Local energies for the spin-1 XXZ model on a pentagon

The bonds ⟨ij⟩ are 1–2, 1–5, 2–3, 3–4, 4–5. H = Σ J [Δ SᵢᶻSⱼᶻ − SᵢˣSⱼˣ − SᵢʸSⱼʸ], in the sector whose total Sᶻ is N below its maximum. Enclose the lowest eigenvalue E₀ for
  (a) N = 5; J = 2; Δ = 3
  (b) N = 5; J = 2; Δ = −1/2

Bounds are rounded outwards (lower ones down, upper ones up). Percentages come from the rounded numbers as printed.

(a) Label each site by its number m of steps down from Sᶻ = 1, and write each coefficient as ψ times the root of the product of the binomial coefficients C(2, m). No off-diagonal element is positive, so by Perron–Frobenius some ground state is nonnegative and has every symmetry. Up to the site permutations (1 2 3 4 5) and (1 2)(3 5), and flipping all spins, the amplitudes (with their weights) are ψ₁ on 22100 (20), ψ₂ on 22010 (20), ψ₃ on 21110 (80), ψ₄ on 21101 (80), ψ₅ on 21020 (20), ψ₆ on 11111 (32). The weight w counts the configurations that share an amplitude, times that product. H is symmetric for the squared norm Σ wψ², and ⟨H⟩ = Σ wψ(Hψ)/Σ wψ². On the amplitudes, H acts as
  (Hψ)₁ = 6ψ₁ − 4ψ₂ − 4ψ₄
  (Hψ)₂ = −4ψ₁ − 6ψ₂ − 8ψ₃
  (Hψ)₃ = −2ψ₂ − 6ψ₃ − 4ψ₄ − 2ψ₅ − 4ψ₆
  (Hψ)₄ = −ψ₁ − 4ψ₃ − 4ψ₄ − ψ₅
  (Hψ)₅ = −8ψ₃ − 4ψ₄ − 22ψ₅
  (Hψ)₆ = −10ψ₃
The row sums are −2, −18, −18, −10, −34, −10, so E₀ ≥ −34 (Gershgorin).

For any positive ψ, the lowest level is a weighted average of the entry-by-entry ratios Hψ/ψ, as the overlap of ψ with that nonnegative ground state shows. So the least ratio is a lower bound (Barta), while ⟨H⟩ is an upper bound. ψ = (1, 1, 1, 1, 4, 1) gives Hψ = (−2, −18, −24, −13, −100, −10), with ratios −2, −18, −24, −13, −25, −10. The least gives E₀ ≥ −25, and ⟨H⟩ = (−40 − 360 − 1920 − 1040 − 8000 − 320)/(20 + 20 + 80 + 80 + 320 + 32) = −1460/69 ≤ −21.1594.

ψ = (1, 2, 2, 1, 10, 1) gives Hψ = (−6, −32, −44, −23, −240, −20), with ratios −6, −16, −22, −23, −24, −20. The least gives E₀ ≥ −24, and ⟨H⟩ = (−120 − 1280 − 7040 − 1840 − 48000 − 640)/(20 + 80 + 320 + 80 + 2000 + 32) = −4910/211 ≤ −23.2701.

ψ = (2, 7, 13, 7, 81, 6) gives Hψ = (−44, −154, −306, −163, −1914, −130), with ratios of about −22, −22, −23.54, −23.29, −23.63, −21.67. The least gives E₀ ≥ −638/27 ≥ −23.6297, and ⟨H⟩ = (−1760 − 21560 − 318240 − 91280 − 3100680 − 24960)/(80 + 980 + 13520 + 3920 + 131220 + 1152) ≤ −23.5860.

Hence −23.6297 ≤ E₀ ≤ −23.5860, a gap of 0.78% of the trial energy's depth below the best unsymmetrized configuration (at −18). Numerically (uncertified) E₀ ≈ −23.5893, so the lower bound has 92% of the slack.

(b) Now
  (Hψ)₁ = −ψ₁ − 4ψ₂ − 4ψ₄
  (Hψ)₂ = −4ψ₁ + ψ₂ − 8ψ₃
  (Hψ)₃ = −2ψ₂ + ψ₃ − 4ψ₄ − 2ψ₅ − 4ψ₆
  (Hψ)₄ = −ψ₁ − 4ψ₃ − 4ψ₄ − ψ₅
  (Hψ)₅ = −8ψ₃ − 4ψ₄ − ψ₅
  (Hψ)₆ = −10ψ₃
The row sums are −9, −11, −11, −10, −13, −10, so E₀ ≥ −13.

ψ = (4, 5, 5, 5, 6, 5) gives Hψ = (−44, −51, −57, −50, −66, −50), with ratios −11, −10.2, −11.4, −10, −11, −10. The least gives E₀ ≥ −57/5 = −11.4, and ⟨H⟩ = (−3520 − 5100 − 22800 − 20000 − 7920 − 8000)/(320 + 500 + 2000 + 2000 + 720 + 800) = −3367/317 ≤ −10.6214.

ψ = (12, 15, 16, 14, 19, 15) gives Hψ = (−128, −161, −168, −151, −203, −160), with ratios of about −10.67, −10.73, −10.5, −10.79, −10.68, −10.67. The least gives E₀ ≥ −151/14 ≥ −10.7858, and ⟨H⟩ = (−30720 − 48300 − 215040 − 169120 − 77140 − 76800)/(2880 + 4500 + 20480 + 15680 + 7220 + 7200) = −2204/207 ≤ −10.6473.

ψ = (38, 47, 49, 44, 59, 46) gives Hψ = (−402, −497, −523, −469, −627, −490), with ratios of about −10.58, −10.57, −10.67, −10.66, −10.63, −10.65. The least gives E₀ ≥ −523/49 ≥ −10.6735, and ⟨H⟩ = (−305520 − 467180 − 2050160 − 1650880 − 739860 − 721280)/(28880 + 44180 + 192080 + 154880 + 69620 + 67712) ≤ −10.6483.

Hence −10.6735 ≤ E₀ ≤ −10.6483, a gap of 0.26% of the trial energy's depth below the best unsymmetrized configuration (at −1). Numerically E₀ ≈ −10.6485, so the lower bound has over 99% of the slack.